Two electrons on a sphere around a magnetic monopole, between two solvable couplings

Two electrons on a sphere that is pierced evenly by one flux quantum have H = ½(π₁² + π₂²) + V, with V = 0.5/r along the chord r, for unit radius. For a radius of 0.5 bohr the energy is E/0.25 hartree. The π are kinetic momenta, every Landau level is kept, and there is no Zeeman term. E is the lowest level with total angular momentum 0, whose states are spatially antisymmetric.

Bounds are rounded outwards (lower ones down, upper ones up), and λ's fraction of the way between the solvable couplings is rounded down. Relative errors come from the printed numbers.

Write the state as f(r) times the free state in the lowest Landau level. On f, H = 1/2 + K + V, and means ⟨…⟩ have the weight r³ on [0, 2]. Here Krᵏ = ¼k(k + 4) rᵏ − k(k + 2) rᵏ⁻². With V = λ/r and ε = E − 1/2, f = Σcₖrᵏ needs k(k + 2)cₖ = λcₖ₋₁ + [¼(k − 2)(k + 2) − ε]cₖ₋₂, with c₀ = 1.

At λ = 0, f = 1 has ε = 0.

To end at degree 1 the series needs ε = 5/4, and then c₁ = (1/3)λ and c₂ = −5/32 + (1/24)λ². The largest zero of c₂, λ² = 15/4, λ ≈ 1.93649, gives the nodeless ground state f ≈ 1 + 0.6455r.

ε(λ) is concave, being a minimum of linear functions, and λ = 0.5 lies at least 0.25819 of the way from 0 to 1.93649, so ε ≥ 0.25819 × 5/4 ≥ 0.3227. The two exact states, used as trial states, give the tangents 0.5 × 0.66667 ≤ 0.3334 and 5/4 − 1.43649 × 0.62833 ≤ 0.3475, whose slopes are their means of 1/r.

At λ = 0.5 itself, take ε = 0.083, the best from a scan, and stop at degree 1, working with exact coefficients and rounding only for display:
f ≈ 1 + (1/6)r
(K + V − 0.083)f ≈ 0.0003333 + 0.1945r.
Both are positive, so Barta gives ε ≥ 0.083.

⟨Krᵏ⟩ = 0 and ⟨r⟩ = 8/5 give ⟨r²⟩ = 8/3. So Barta's unrounded f has ⟨f²⟩ ≈ 1.6074, mean 0.083 + 0.2476452 and variance 0.001561. The second level is 3 at λ = 0, and it rises with λ, so Temple subtracts 0.001561/(3 − 0.3306452).

Against the estimate ε ≈ 0.33015224 from 14 powers:
method | ε | relative error
chord | ≥ 0.3227 | 2.3%
series of degree 1 | ≥ 0.083 | 75%
Temple | ≥ 0.330060 | 0.028%
better tangent | ≤ 0.3334 | 0.98%
mean of Barta's f | ≤ 0.33065 | 0.15%
Hence 0.830060 ≤ E ≤ 0.83065.